Josephson array at offset charge 1/2 on the triangular tube: moment bootstrap

On the infinite triangular tube (three legs, joined by a triangle of rungs at every step), each site has a phase θ and an integer charge n = −i∂/∂θ. A site has 2 leg bonds and 2 rung bonds. With ν = n − 1/2 and θ_ij = θ_i − θ_j,
H = ½ Σ ν_i² + (1/6) Σ_⟨ij⟩ ν_i ν_j − 0.05 Σ_leg cos θ_ij − 0.05 Σ_rung cos θ_ij.
Bound the ground-state energy per site, e.

Bounds and proved ranges are rounded outwards (lower ends down, upper ends up). Gaps come from the rounded bounds.

A first lower bound is an uncertainty relation. Let C + iS = 0.05 Σ_leg exp i(θ − θ_j) + 0.05 Σ_rung exp i(θ − θ_j) around a site, so that C² + S² ≤ 0.04. For A = ν − i(2)S, A†A ≥ 0 reads ν² ≥ 2C − 4S². Using 2ν_i ν_j ≥ −ν_i² − ν_j², a site's energy is at least (1/6)ν² − ½C ≥ (2/3)C² − (1/6)C − 2/75, so e ≥ −89/2400. Using instead ν² ≥ 1/4 and C ≤ 0.2 gives −7/120.

Trial states give the upper bounds 0.0695 from a mean-field product with ⟨n⟩ = 0.00 to 1.00 and |⟨exp iθ⟩| = 0.00; 0.0672 from a product of clusters of 3 sites; 0.0670, 0.0646, 0.0639 and 0.0637 from matrix-product states of bond dimension 2, 4, 8 and 12.

The bootstrap works with the moments of a large periodic lattice's ground state, which stays a ground state when averaged over the space group, complex conjugation, the global phase and (θ, ν) → (−θ, −ν). Let 1 be a neighbour of site 0 across a leg bond and 2 be a neighbour across a rung bond, and average over the choices. Products are Weyl-ordered. Then
e = ½⟨ν²⟩ + (1/6)⟨ν₀ν₁⟩ + (1/6)⟨ν₀ν₂⟩ − 0.05⟨cos(θ₀ − θ₁)⟩ − 0.05⟨cos(θ₀ − θ₂)⟩.
Minimizing this under constraints that the ground state obeys gives a lower bound. For any operators O, the matrix ⟨O†O′⟩ is positive (positivity), and ⟨[H, O]⟩ = 0 (stationarity). As no O can lower the energy, the matrix G(O, O′) = ½⟨O†[H, O′] + O′†[H, O]⟩ is positive too (stability). For example,
G(ν, ν) = 0.05⟨cos(θ₀ − θ₁)⟩ + 0.05⟨cos(θ₀ − θ₂)⟩
G(exp(iθ), exp(iθ)) = 1/2

The first rung is positivity for the operators 1, ν₀, and ν_j and exp ±iθ_0j for the 4 neighbours j of site 0. Later rungs add stationarity and stability, which grow with the moments in use, and these groups of operators (not counting any that the first rung has):
phases (29 operators): exp iθ within five steps
far (58 operators): ν and exp iθ_ij on bonds with an end within two steps
two-step (24 operators): exp iθ_ik for two-step paths ijk that contain site 0
doubles (44 operators): exp 2iθ_ij on bonds at site 0, and exp ±i(θ_ji + θ_jk) for paths ijk that contain site 0
kicks (26 operators): exp iθ_i times 1, ν_i, ν_j or exp iθ_ij on the same bonds
currents (16 operators): ν_i exp ±iθ_ij there
integers: ⟨O†N(N − 1)O′⟩ is positive for phase factors O, as N = n₀ or n₀ + n_j is a whole number
Each dual certificate is checked in interval arithmetic. Its residual is controlled by a priori bounds from ⟨ν²⟩ ≤ 1.9, which holds because e is at most the energy of n = 0.

Each row keeps the earlier constraints. Where there was a choice, the first column shows the gap that each candidate would leave, and the best was taken. Gaps to 0.0637 are relative to the best trial state's gain over the state n = 0, which is 5/24 − 0.0637 ≈ 0.1446.
gap if added | added | moments | largest matrix | e ≥ | gap | seconds (other candidates excluded)
– | first rung | 14 | 14 | −0.0126 | 53% | 0.01
phases 53%, far 52%, two-step 50%, doubles 49%, kicks 47%, currents 47%, integers 21%, stationarity 53%, stability 53% | integers | 72 | 14 | 0.0333 | 21% | 0.02
phases 21%, far 19%, two-step 19%, doubles 15%, kicks 15%, currents 17%, stationarity 21%, stability 21% | doubles | 189 | 58 | 0.0415 | 15% | 0.09
phases 15%, far 13%, two-step 14%, kicks 15%, currents 14%, stationarity 15%, stability 15% | far | 353 | 116 | 0.0446 | 13% | 0.3
phases 13%, two-step 12%, kicks 13%, currents 11%, stationarity 13%, stability 13% | currents | 374 | 132 | 0.0471 | 11% | 0.4
phases 11%, two-step 10%, kicks 11%, stationarity 11%, stability 11% | two-step | 581 | 154 | 0.0487 | 10% | 1
phases 10%, kicks 10%, stationarity 10%, stability 10% | stationarity | 581 | 154 | 0.0488 | 10% | 0.9
phases 10%, kicks 10%, stability 10% | stability | 1241 | 154 | 0.0488 | 10% | 5
phases 10%, kicks 10% | phases | 1253 | 154 | 0.0488 | 10% | 5
– | kicks | 1546 | 154 | 0.0489 | 10% | 5
The last rung has 92 stationarity equations. Its gap is 46% without integers, 12% without far, 12% without currents, 11% without doubles, 11% without two-step and still 10% without any one of stationarity, phases, kicks or stability.

Some optimal moments of the first and last rungs follow. They are uncertified, and quantities at an optimum use their unrounded values. Extremizing a moment on the last rung, with the energy held below the best trial state's, proves a range for it. A dash marks a first-rung moment that isn't in e, or a range that wasn't calculated.
moment | first rung | last rung | proved range
⟨ν²⟩ | 0.028 | 0.251 | 0.249 to 0.313
⟨cos(θ₀ − θ₁)⟩ | 0.26 | 0.28 | 0.002 to 0.45
⟨cos(θ₀ − θ₂)⟩ | 0.23 | 0.29 | −0.02 to 0.45
⟨ν₀ν₁⟩ | −0.007 | −0.183 | –
⟨cos(2θ₀ − 2θ₁)⟩ | – | −0.020 | –
In all, 0.0489 ≤ e ≤ 0.0637.

With integers, doubles, far, currents and two-step added, at other Josephson couplings:
factor | e ≥ | trial state's e | ⟨ν²⟩
1/4 | 0.0618 | 0.0692 | 0.249 to 0.280
1/2 | 0.0595 | 0.0681 | 0.249 to 0.285
2 | 0.014 | 0.037 | 0.24 to 0.39
4 | −0.078 | −0.055 | 0.25 to 0.50